Lower bounds from smaller clusters, for charges (+2, +1, −1, −1, −1) of masses (3, 3, 2, 1, 1)

Five point charges move in continuous three-dimensional space, with H = Σ pᵢ²/2mᵢ + Σᵢ<ⱼ qᵢqⱼ/rᵢⱼ and ħ = 1. Particles 1 to 5 have charges +2, +1, −1, −1, −1 and masses 3, 3, 2, 1, 1. E is the bottom of the spectrum, at zero total momentum, with identical particles symmetric in space. Labels such as 13 name groups of particles. Bound E by splitting H.

Bounds are rounded outwards (lower ones down, upper ones up), with each ν in the sums over pairs rounded down. Gaps, and percentages of them, come from the printed numbers.

If H is split into pieces, E is at least the sum of their ground energies. An attraction −g/r with kinetic energy νk²/2, where the momentum k is conjugate to the separation, has the ground energy −g²/(2ν). An isolated pair has ν = 1/mᵢ + 1/mⱼ:
attracting pairs | g | ν | energy alone
13 | 2 | 5/6 | −2.4
14, 15 | 2 | 4/3 | −1.5
23 | 1 | 5/6 | −0.6
24, 25 | 1 | 4/3 | −0.375

Drop the repulsions (12, 34, 35, 45) and divide each particle's kinetic energy equally among its attractions. Rounded down, the pairs get ν₁₃ = ν₂₃ = 0.3611; ν₁₄ = ν₁₅ = ν₂₄ = ν₂₅ = 11/18, so E ≥ −½[4/0.3611 + 2 × 4/(11/18) + 1/0.3611 + 2 × 1/(11/18)] ≥ −15.106. Better, particle 1 gives 0.92 to 13, 0.04 to 14 and 0.04 to 15; 2 gives 0.74 to 23, 0.13 to 24 and 0.13 to 25; 3 gives 0.79 to 13 and 0.21 to 23; 4 gives 0.69 to 14 and 0.31 to 24; 5 gives 0.69 to 15 and 0.31 to 25. Then ν₁₃ = 0.7016; ν₁₄ = ν₁₅ = 0.7033; ν₂₃ = 0.3516; ν₂₄ = ν₂₅ = 0.3533, and E ≥ −½[4/0.7016 + 2 × 4/0.7033 + 1/0.3516 + 2 × 1/0.3533] ≥ −12.791.

At zero total momentum p₁ can be eliminated, and any combination Σcₙpₙ with cⱼ − cᵢ = 1 (and c₁ = 0) is conjugate to the separation of i and j. A semidefinite program picks
k₁₃ = 0.451p₂ + p₃ + 0.283p₄ + 0.283p₅, ν₁₃ = 0.729
k₁₄ = 0.262p₂ + 0.143p₃ + p₄ + 0.157p₅, ν₁₄ = 1.027
k₁₅ = 0.262p₂ + 0.143p₃ + 0.157p₄ + p₅, ν₁₅ = 1.027
k₂₃ = −0.654p₂ + 0.346p₃ − 0.149p₄ − 0.149p₅, ν₂₃ = 0.459
k₂₄ = −0.398p₂ − 0.069p₃ + 0.602p₄ − 0.086p₅, ν₂₄ = 0.568
k₂₅ = −0.398p₂ − 0.069p₃ − 0.086p₄ + 0.602p₅, ν₂₅ = 0.568
To three decimals, Σνk² is 0.666p₂² + 0.831p₃² + 1.331p₄² + 1.331p₅² + 0.666p₂·p₃ + 0.665p₂·p₄ + 0.665p₂·p₅ + 0.665p₃·p₄ + 0.665p₃·p₅ + 0.664p₄·p₅, and twice the kinetic energy is 0.667p₂² + 0.833p₃² + 1.333p₄² + 1.333p₅² + 0.667p₂·p₃ + 0.667p₂·p₄ + 0.667p₂·p₅ + 0.667p₃·p₄ + 0.667p₃·p₅ + 0.667p₄·p₅. Unrounded, the latter minus the former is positive semidefinite. So E ≥ −½[4/0.729 + 2 × 4/1.027 + 1/0.459 + 2 × 1/0.568] ≥ −9.489.

A triple can also keep part of a repulsion. Each takes a positive part of the kinetic form, which fixes its three ν (rounded here, with their shares of the isolated values; the rest of each is spent in triples that lack that pair). Its energy is at least inf (hφ)/φ for its Hamiltonian h and any φ > 0 (Barta). Here log φ is a polynomial of 255 terms in compactified distances, and Bernstein expansions verify the infimum. With optimized shares:
134 (and likewise 135): potential −0.67/r₁₃ − 0.94/r₁₄ + 0.91/r₃₄, with ν₁₃ = 0.2676 (32%), ν₁₄ = 0.5160 (39%), ν₃₄ = 0.1839 (12%). Its pair 14 alone would have −0.8562, and the triple is above −0.8642.
145: potential −0.58/r₁₄ − 0.58/r₁₅ + 0.63/r₄₅, with ν₁₄ = 0.3587 (27%), ν₁₅ = 0.3587 (27%), ν₄₅ = 0.2262 (11%). Its pair 14 alone would have −0.4689, and the triple is above −0.4766.
234 (and likewise 235): potential −0.07/r₂₃ − 0.09/r₂₄ + 0.09/r₃₄, with ν₂₃ = 0.05233 (6.3%), ν₂₄ = 0.07874 (5.9%), ν₃₄ = 0.00482 (0.32%). Its pair 24 alone would have −0.0514, and the triple is above −0.0518.
245: potential −0.31/r₂₄ − 0.31/r₂₅ + 0.37/r₄₅, with ν₂₄ = 0.2577 (19%), ν₂₅ = 0.2577 (19%), ν₄₅ = 0.0078 (0.39%). Its pair 24 alone would have −0.1865, and the triple is above −0.1878.
123: potential −0.66/r₁₃ − 0.86/r₂₃ + 0.92/r₁₂, with ν₁₃ = 0.2909 (35%), ν₂₃ = 0.4939 (59%), ν₁₂ = 0.0444 (6.7%). Its pair 23 alone would have −0.7487, and the triple is above −0.7554.
124 (and likewise 125): potential −0.48/r₁₄ − 0.6/r₂₄ + 0.54/r₁₂, with ν₁₄ = 0.4118 (31%), ν₂₄ = 0.5720 (43%), ν₁₂ = 0.0209 (3.1%). Its pair 24 alone would have −0.3147, and the triple is above −0.3481.
So E ≥ −2 × 0.8642 − 0.4766 − 2 × 0.0518 − 0.1878 − 0.7554 − 2 × 0.3481 ≥ −3.948.

From above, 300 correlated Gaussians give E ≤ −3.372, in ball arithmetic. Relative to that energy:
pieces | E ≥ | gap | seconds
pairs, equal shares | −15.106 | 348% | –
pairs, tuned shares | −12.791 | 279% | –
pairs, mixed momenta | −9.489 | 181% | 0.03
triples | −3.948 | 17% | 120
Thus −3.948 ≤ E ≤ −3.372, from the row for triples. Triples close 91% of the gap that pairs leave.

The rest is uncertified. The triples' own trial energies add up to −3.914, so up to about 5.9% of their gap comes from bounding them, and the rest from the splitting. With the repulsions dropped, the best triples would give about −9.18. In the Gaussian state the repulsion is 1.01 (12), 1.39 (34, 35) and 0.474 (45), or 47% of the pairs' gap of 6.117. Each triple's mean in that state exceeds its bound. The last column is the loss, relative to |E|, of the best splitting without that triple and its copies.
triple | mean | excess, over all copies | loss without it
134 (×2) | −0.7892 | 0.1500 | 36%
145 | −0.3880 | 0.0886 | 7.6%
234 (×2) | −0.0098 | 0.0840 | under 0.5%
245 | −0.1087 | 0.0791 | 3.0%
123 | −0.7023 | 0.0531 | 17%
124 (×2) | −0.2879 | 0.1204 | 24%

The relaxations' optimal ⟨1/r⟩, beside the Gaussian state's:
pairs | coupling | pairs' optimum | triples' optimum | Gaussians
12 | +2 | dropped | 0.51 | 0.506
13 | −2 | 2.74 | 1.7 | 2.21
14, 15 | −2 | 1.95 | 1.0 | 0.845
23 | −1 | 2.18 | 0.97 | 0.541
24, 25 | −1 | 1.76 | 0.81 | 0.635
34, 35 | +1 | dropped | 0.42 | 0.695
45 | +1 | dropped | 0.35 | 0.474